A ladder of bounds on the lowest ¹A₁, ³A₁ and ³B₂ levels of CH₂⁶⁺ (equilateral triangle, R = 1 bohr)

Two electrons move in the continuum around fixed nuclei: C, H(1) and H(2) form an equilateral triangle of side R, where R = 1. In atomic units Ĥ = h₁ + h₂ + 1/r₁₂, with h = −∇²/2 − 6/r_C − 1/r_H(1) − 1/r_H(2). Energies omit the nuclear repulsion, 1/1 + 2·6/1 = 13. The point group is C2v, with C at (0, 0, 0.22), H(1) at (0, 0.50, −0.65) and H(2) at (0, −0.50, −0.65). In each of the sectors ¹A₁ (totally symmetric), ³A₁ and ³B₂ (transforming like y), the levels are E₀ ≤ E₁ ≤ …, with each multiplet counted once. Enclose E₀.

Bounds are rounded outwards (lower ones and ρ down, upper ones up). Percentage gaps come from the printed numbers.

The simplest bound unites the centres. With the hydrogen-like g_A = −∇²/2 − 8/r_A, h = (3/4)g_C + (1/8)g_H(1) + (1/8)g_H(2), so dropping the repulsion and filling each g's shells gives at least −64 for singlets (1s²) and −40 for triplets (1s 2s). The states of h below −2.6 are counted by the eigenvalues above 1 of its Birman–Schwinger kernel. Expanding that in 1518 Sturmians, with a bound on the rest, shows that eigenvalue number 15 is at most 0.908, so there are only 14: 7×a₁ + 3×b₂ + 3×b₁ + a₂. Gaussian orbitals |i⟩ approximate those, and 7×a₁ + 4×b₂ + 3×b₁ + a₂ more, marked °, allow for correlation. Bounds on their residuals prove h ≥ Σ eᵢ|i⟩⟨i| − 2.6(1 − P), where P projects on all 29. These are the main ones used below, with their radius about the centre of charge, their mean inverse distance from each kind of centre (which shows where they sit) and their e:

orbital | √⟨r²⟩ | ⟨1/r_C⟩ | ⟨1/r_H(1)⟩ | e
1a₁ | 0.357 | 6.00 | 1.01 | −20.007
2a₁ | 0.814 | 1.52 | 1.54 | −7.343
1b₂ | 0.865 | 1.53 | 1.08 | −6.482
3a₁ | 1.1 | 1.57 | 0.69 | −5.852
2b₂ | 1.3 | 0.93 | 1.10 | −3.828
4a₁ | 1.4 | 0.97 | 1.02 | −3.792
5a₁ | 1.7 | 0.79 | 0.74 | −3.341
3b₂ | 1.9 | 0.75 | 0.59 | −3.085
4b₂° | 1.5 | 1.14 | 1.14 | −1.528

¹A₁ has 14·15/2 (a₁⊗a₁) + 7·8/2 (b₂⊗b₂) + 6·7/2 (b₁⊗b₁) + 2·3/2 (a₂⊗a₂) = 157 configurations. ³A₁ has 14·13/2 (a₁⊗a₁) + 7·6/2 (b₂⊗b₂) + 6·5/2 (b₁⊗b₁) + 2·1/2 (a₂⊗a₂) = 128 configurations. ³B₂ has 14·7 (a₁⊗b₂) + 6·2 (b₁⊗a₂) = 110 configurations. Without repulsion a configuration has its bare energy, the sum of its e. A state with an electron outside P is only known to lie above −20.007 − 2.6 = −22.607, a ceiling on every bound from these orbitals. Bazley's projection restores part of the repulsion: by Cauchy–Schwarz, 1/r₁₂ is at least the operator that is (Q r₁₂ Q)⁻¹ on a set Q of configurations and 0 elsewhere, so that replacement lowers every level.

Alone in Q, a configuration is lifted by 1/⟨r₁₂⟩, which is less than its true ⟨1/r₁₂⟩, while the others stay at their bare energies. The lowest few are:

sector | configuration | bare | ⟨r₁₂⟩ | bare + 1/⟨r₁₂⟩ | ⟨1/r₁₂⟩
¹A₁ | (1a₁)² | −20.007 − 20.007 = −40.014 | 0.3649 | −37.27 | 3.75
¹A₁ | 1a₁ 2a₁ | −20.007 − 7.343 = −27.350 | 0.8854 | −26.22 | 1.52
¹A₁ | 1a₁ 3a₁ | −20.007 − 5.852 = −25.859 | 0.9172 | −24.77 | 1.52
¹A₁ | 1a₁ 4a₁ | −20.007 − 3.792 = −23.799 | 1.423 | −23.10 | 0.975
³A₁ | 1a₁ 2a₁ | −20.007 − 7.343 = −27.350 | 0.9207 | −26.26 | 1.28
³A₁ | 1a₁ 3a₁ | −20.007 − 5.852 = −25.859 | 0.9453 | −24.80 | 1.26
³A₁ | 1a₁ 4a₁ | −20.007 − 3.792 = −23.799 | 1.434 | −23.10 | 0.888
³A₁ | 1a₁ 5a₁ | −20.007 − 3.341 = −23.348 | 1.623 | −22.73 | 0.745
³B₂ | 1a₁ 1b₂ | −20.007 − 6.482 = −26.489 | 0.8713 | −25.34 | 1.38
³B₂ | 1a₁ 2b₂ | −20.007 − 3.828 = −23.835 | 1.335 | −23.09 | 0.902
³B₂ | 1a₁ 3b₂ | −20.007 − 3.085 = −23.092 | 1.803 | −22.54 | 0.705
³B₂ | 1a₁ 4b₂° | −20.007 − 1.528 = −21.535 | 1.339 | −20.79 | 1.07

With Q made of all configurations of the lowest orbitals (6.4 s in all), each sector's first two levels are bounded as follows:

orbitals | size of Q in ¹A₁ | E₀ ≥ | E₁ ≥ | size of Q in ³A₁ | E₀ ≥ | E₁ ≥ | size of Q in ³B₂ | E₀ ≥ | E₁ ≥
1 | 1 | −37.274 | −27.350 | 0 | −27.350 | −25.859 | 0 | −26.489 | −23.835
2 | 3 | −37.234 | −26.196 | 1 | −26.264 | −25.859 | 0 | −26.489 | −23.835
3 | 4 | −37.231 | −26.194 | 1 | −26.264 | −25.859 | 2 | −25.339 | −23.835
4 | 5 | −37.227 | −26.192 | 1 | −26.264 | −25.859 | 2 | −25.339 | −23.835
6 | 10 | −37.177 | −26.188 | 4 | −26.257 | −24.790 | 6 | −25.319 | −23.092
9 | 21 | −37.161 | −26.133 | 12 | −26.217 | −24.786 | 10 | −25.318 | −23.092
14 | 41 | −37.145 | −26.127 | 27 | −26.212 | −24.750 | 24 | −25.283 | −23.064
21 | 86 | −37.049 | −26.057 | 65 | −26.167 | −24.693 | 55 | −25.233 | −23.013
29 | 157 | −36.669 | −25.973 | 128 | −26.129 | −24.654 | 110 | −25.186 | −22.984

For a normalized ψ of K symmetrized correlated Gaussians, λ = ⟨Ĥ⟩ is an upper bound and r = (Ĥ − λ)ψ is the residual. If λ < ρ ≤ E₁, then (Ĥ − E₀)(Ĥ − ρ) ≥ 0, which gives Temple's E₀ ≥ λ − ‖r‖²/(ρ − λ). Even with half its kinetic energy, h is certified to stay above −40. So with T the electrons' kinetic energy and any s > 0, Ĥ + c ≥ (T + s)/2 for c = 80 + s/2. Dividing the product by Ĥ + c discounts the residual's short wavelengths, and gives the weighted bound E₀ ≥ λ − μ(ρ + c)/(ρ − λ) for a certified μ ≥ 2⟨r|(T + s)⁻¹|r⟩. Both norms are rounded up far enough to cover the rounding of λ.

¹A₁ has ρ = −25.973, s = 20 and c = 90:

K | λ | ‖r‖² | μ | Temple's bound | weighted bound | seconds
2 | −35.660 | 631 | 1.63 | −100.8 | −46.434 | 0.04
4 | −36.233 | 434 | 0.433 | −78.6 | −38.936 | 0.08
8 | −36.402 | 147 | 0.0443 | −50.5 | −36.674 | 0.1
16 | −36.4187 | 89.5 | 0.00519 | −44.99 | −36.4506 | 0.3
32 | −36.42062 | 30.4 | 0.000366 | −39.34 | −36.42287 | 0.8
64 | −36.420756 | 9.03 | 2.01×10⁻⁵ | −37.286 | −36.420880 | 2.3
128 | −36.4207633 | 5.81 | 2.13×10⁻⁶ | −36.977 | −36.4207764 | 8.8

In the last row ρ − λ = 10.4477633, so the weighted bound subtracts 2.13×10⁻⁶·64.027/10.4477633 ≤ 0.0000131.

³A₁ has ρ = −24.654, s = 20 and c = 90:

K | λ | ‖r‖² | μ | Temple's bound | weighted bound | seconds
4 | −25.857 | 185 | 0.192 | −179.7 | −36.287 | 0.07
8 | −26.034 | 201 | 0.153 | −171.7 | −33.279 | 0.1
16 | −26.103 | 82.3 | 0.0294 | −83.0 | −27.429 | 0.3
32 | −26.116 | 41.2 | 0.00359 | −54.3 | −26.277 | 0.8
64 | −26.1183 | 14.4 | 0.000299 | −35.96 | −26.1317 | 2.5
128 | −26.11849 | 6.03 | 3.24×10⁻⁵ | −30.24 | −26.11994 | 9.1
256 | −26.118508 | 5.07 | 7.91×10⁻⁶ | −29.59 | −26.118861 | 34

In the last row ρ − λ = 1.464508, so the weighted bound subtracts 7.91×10⁻⁶·65.346/1.464508 ≤ 0.000353.

³B₂ has ρ = −22.984, s = 20 and c = 90:

K | λ | ‖r‖² | μ | Temple's bound | weighted bound | seconds
2 | −24.421 | 366 | 1.26 | −279.2 | −83.183 | 0.04
4 | −24.962 | 262 | 0.349 | −157.5 | −36.787 | 0.09
8 | −25.123 | 132 | 0.0808 | −86.9 | −27.655 | 0.2
16 | −25.166 | 63.8 | 0.0141 | −54.5 | −25.600 | 0.4
32 | −25.1720 | 33.0 | 0.00183 | −40.3 | −25.2281 | 1.1
64 | −25.17283 | 13.5 | 0.000194 | −31.35 | −25.17877 | 3.0
128 | −25.17289 | 5.34 | 3.73×10⁻⁵ | −27.62 | −25.17404 | 9.3

In the last row ρ − λ = 2.18889, so the weighted bound subtracts 3.73×10⁻⁵·67.016/2.18889 ≤ 0.00115.

Here are the lower bounds together. In brackets is each one's gap to the best upper bound, relative to the ionization energy (the ion's ground energy, from a separate trial function, less this level's upper bound: −20.006 + 36.420 = 16.414 for ¹A₁, −20.006 + 26.118 = 6.112 for ³A₁, −20.006 + 25.172 = 5.166 for ³B₂).

method | ¹A₁ | ³A₁ | ³B₂
united centres | −64 (168%) | −40 (227%) | −40 (287%)
bare | −40.014 (22%) | −27.350 (20%) | −26.489 (25%)
Bazley, one configuration | −37.274 (5.2%) | −26.264 (2.4%) | −25.342 (3.3%)
Bazley, 29 orbitals | −36.669 (1.5%) | −26.129 (0.17%) | −25.186 (0.25%)
Temple | −36.977 (3.4%) | −29.59 (57%) | −27.62 (47%)
weighted | −36.4207764 (0.000080%) | −26.118861 (0.0058%) | −25.17404 (0.022%)
E₀ ∈ | [−36.4207764, −36.4207633] | [−26.118861, −26.118508] | [−25.17404, −25.17289]

³A₁ − ¹A₁ is in [10.3019023, 10.3022684], and the first row whose bound on ³A₁ proves that order is "bare". ³B₂ − ¹A₁ is in [11.2467233, 11.2478864], and the first row whose bound on ³B₂ proves that order is "bare". Adding 13 for the centres puts ¹A₁ above −23.421, at least 8.926 above separated ground-state C⁴⁺ + H⁺ + H⁺ (at most −(6 − 5/16)² ≤ −32.347, by a screened 1s² trial function). Adding 13 for the centres puts ³A₁ above −13.119, at least 5.381 above separated ground-state C⁵⁺ + H + H⁺ (−18 − 1/2 = −18.5). The lowest triplet is ³A₁, as the same methods give ³B₂ ≥ −25.17404, ³B₁ ≥ −24.932 and at least −22.607 in every other sector. The last trial functions have these means, which are not bounds (Σ runs over the electrons, and equivalent centres are averaged):

state | kinetic energy | r₁₂ | 1/r₁₂ | Σ1/r_C | Σ1/r_H(1)
¹A₁ | 32.364 | 0.396 | 3.435 | 11.365 | 2.015
³A₁ | 22.015 | 0.991 | 1.181 | 7.371 | 2.545
³B₂ | 21.726 | 0.959 | 1.250 | 7.327 | 2.095